Casimir bounds for Fe₈Cr as a 9-site fragment of the face-centred cubic lattice

Sites 1, 2, 3, 4, 6, 7, 8, 9 are Fe³⁺ (s = 5/2); site 5 is Cr³⁺ (s = 3/2). H = Σ J Sᵢ·Sⱼ over 14 bonds (model values, cm⁻¹):
J = 60 on 1–2, 1–6, 2–6, 3–4, 4–8, 4–9, 6–7, 8–9
J = 10 on 1–5, 2–5, 4–5, 5–6, 5–8, 5–9
Bound E₀, the lowest of its 6,718,464 energies, by splitting H into solvable pieces.

Bounds are rounded outwards (lower ones down, upper ones up). Gaps, the slack and its shares come from the printed numbers.

If H is a sum of pieces, E₀ is at least the sum of their lowest eigenvalues. S(A) sums the spins on the sites A, so S(A)² = Σ s(s+1) + 2Σ Sᵢ·Sⱼ. Two such spins of sizes a and b, coupled to c (written a ⊗ b → c), have S(A)·S(B) = [c(c+1) − a(a+1) − b(b+1)]/2. Images are under the 8 symmetries generated by (8 9), (1 2) and (1 8)(2 9)(3 7)(4 6).

Minimizing each bond, E₀ ≥ −8×60×(5/2)×(5/2 + 1) − 6×10×(3/2)×(5/2 + 1) = −4515. That would need S₅·S(1,2,4,6,8,9) = −6×5.25 = −31.5, below its minimum −24.

A star is a site with some of its neighbours. A linear program shares the couplings among stars:
  10 S₄·S(3,5,8,9) ≥ −10×(5/2)×(9 + 1) = −250; likewise S₆·S(1,2,5,7)
  50 S₄·S(3,8,9) ≥ −50×(5/2)×(15/2 + 1) = −1062.5; likewise S₆·S(1,2,7)
  10 S₁·S(2,5) ≥ −10×(5/2)×(4 + 1) = −125; likewise S₂·S(1,5), S₈·S(5,9) and S₉·S(5,8)
  40 S₁·S₂ ≥ −40×(5/2)×(5/2 + 1) = −350; likewise S₈·S₉
Pairs in several pieces get their full J: 40 + 2×10 = 60 on 1–2; 50 + 10 = 60 on 1–6, 3–4 (and pairs equivalent by symmetry). So E₀ ≥ −2×250 − 2×1062.5 − 4×125 − 2×350 = −3825. No weights do better: ⟨Sᵢ·Sⱼ⟩ = −8.75 on 1–2, 3–4, 6–7, 8–9; −3.75 on 1–5, 2–5, 4–5, 5–6, 5–8, 5–9; −6.25 on 1–6, 2–6, 4–8, 4–9 obeys all such inequalities at this energy. But it makes S(1,2,5,6)² = 30 + 2×(−8.75 − 3×3.75 − 2×6.25) = −35, below its minimum 0.

Adding triangles and tetrahedra:
  5 S(1,2,5,6)² ≥ 0; likewise S(4,5,8,9)²
  25 S(1,2,6)² ≥ 25×(1/2)×(3/2) = 18.75; likewise S(4,8,9)²
  60 S₃·S₄ ≥ −60×(5/2)×(5/2 + 1) = −525; likewise S₆·S₇
Pairs in several pieces get their full J: 50 + 10 = 60 on 1–2, 1–6 (and pairs equivalent by symmetry). Subtract the squares' s(s+1) terms, 180×8.75 + 10×3.75 = 1612.5. So E₀ ≥ 2×18.75 − 2×525 − 1612.5 = −2625. Bicliques such as S(1,2)·S(5,6) gain nothing.

S(A)², S(B)² and S(A)·S(B) commute, so mixed pieces are solvable too, bonded or not:
  10 S₄·S(3,5,8,9) + 2.5 S(3,5,8,9)² is least at 5/2 ⊗ 5 → 5/2: 10×(−15) + 2.5×30 = −75 [2 images]
  −5 S₃·S(5,8,9) + 2.5 S(5,8,9)² is least at 5/2 ⊗ 5/2 → 5: −5×6.25 + 2.5×8.75 = −9.375 [2 images]
  50 S₄·S(3,8,9) + 12.5 S(3,8,9)² is least at 5/2 ⊗ 9/2 → 2: 50×(−13.75) + 12.5×24.75 = −378.125 [2 images]
  −25 S₃·S(8,9) + 12.5 S(8,9)² is least at 5/2 ⊗ 2 → 9/2: −25×5 + 12.5×6 = −50 [2 images]
Pairs in several pieces get their full J: 2×25 + 2×5 = 60 on 1–2; 2×5 = 10 on 1–5; 50 + 10 = 60 on 1–6, 3–4; 25 + 5 − 5 − 25 = 0 on 1–7; 5 − 5 = 0 on 3–5 (and pairs equivalent by symmetry). Subtract the squares' s(s+1) terms, 150×8.75 + 10×3.75 = 1350. So E₀ ≥ −2×75 − 2×9.375 − 2×378.125 − 2×50 − 1350 = −2375.

Any state's mean energy bounds E₀ from above. A collinear state with 4, 5, 6 down frustrates 1–2, 4–5, 5–6, 8–9 and gives −6×375 − 4×37.5 + 2×37.5 + 2×375 = −1575. In a coupled state Sᵢ acts as gᵢS(A) (projection theorem), with g = 1 at first. Joining A to B adds the energy K times the product S(A)·S(B), where K = Σ J gᵢgⱼ over the bonds between them:
  S₁ with S₂, 5/2 ⊗ 5/2 → 2: product (6 − 8.75 − 8.75)/2 = −5.75, K = 60, energy −345; g scales by 1/2 and 1/2.
  S(1,2) with S₇, 2 ⊗ 5/2 → 9/2: product (24.75 − 6 − 8.75)/2 = 5, K = 0, energy 0; g scales by (6 + 5)/24.75 = 4/9 and 5/9.
  S₈ with S₉, 5/2 ⊗ 5/2 → 2: product (6 − 8.75 − 8.75)/2 = −5.75, K = 60, energy −345; g scales by 1/2 and 1/2.
  S(1,2,7) with S₆, 9/2 ⊗ 5/2 → 2: product (6 − 24.75 − 8.75)/2 = −13.75, K = 2×60×(2/9) + 60×(5/9) = 60, energy −825; g scales by (24.75 − 13.75)/6 = 11/6 and −5/6.
  S₃ with S(8,9), 5/2 ⊗ 2 → 9/2: product (24.75 − 8.75 − 6)/2 = 5, K = 0, energy 0; g scales by (8.75 + 5)/24.75 = 5/9 and 4/9.
  S(3,8,9) with S₄, 9/2 ⊗ 5/2 → 2: product (6 − 24.75 − 8.75)/2 = −13.75, K = 60×(5/9) + 2×60×(2/9) = 60, energy −825; g scales by (24.75 − 13.75)/6 = 11/6 and −5/6.
  S(1,2,6,7) with S(3,4,8,9), 2 ⊗ 2 → 4: product (20 − 6 − 6)/2 = 4, K = 0, energy 0; g scales by 1/2 and 1/2.
  S(1,2,3,4,6,7,8,9) with S₅, 4 ⊗ 3/2 → 11/2: product (35.75 − 20 − 3.75)/2 = 6, K = 4×10×(11/54) + 2×10×(−5/12) = −5/27, energy −10/9.
So E₀ ≤ −2×345 − 2×825 − 10/9 = −21070/9, with S = 11/2.

method | certified E₀ | relative gap to −2345.0
14 bonds | ≥ −4515.0 | 93%
+ 95 stars | ≥ −3825.0 | 63%
+ 10 triangles and tetrahedra | ≥ −2625.0 | 12%
+ 6 bicliques | ≥ −2625.0 | 12%
8 pieces as above | ≥ −2375.0 | 1.3%
SDP, ⟨O†O⟩ ≥ 0 for O linear in the spins (13 moments, <0.1 s) | ≥ −2631.3 | 12%
SDP, O quadratic (181 moments, 0.2 s) | ≥ −2346.7 | 0.072%
collinear | ≤ −1575.0 | 33%
coupled | ≤ −2341.1 | 0.17%
matrix-product state (80 multiplets kept, S = 9/2, 5 s) | ≤ −2345.0 | 0

Uncertified ⟨Sᵢ·Sⱼ⟩, averaged over images, in the matrix-product state (coupled state in brackets): −5.75 (−5.75) on 1–2, 0.09 (1.22) on 1–5, −3.04 (−3.06) on 1–6, −7.63 (−7.64) on 3–4, −0.68 (−2.50) on 4–5. The last split's slack, −2345 + 2375 = 30, divides among its pieces by how far their means in that state (from unrounded correlations) exceed their minima:
piece | mean | minimum | share with images
10 S₄·S(3,5,8,9) + 2.5 S(3,5,8,9)² | −68.2 | −75 | 45%
−5 S₃·S(5,8,9) + 2.5 S(5,8,9)² | −3.4 | −9.375 | 40%
50 S₄·S(3,8,9) + 12.5 S(3,8,9)² | −376.9 | −378.125 | 8%
−25 S₃·S(8,9) + 12.5 S(8,9)² | −49.08 | −50 | 6%
Rounding makes the shares total 99%.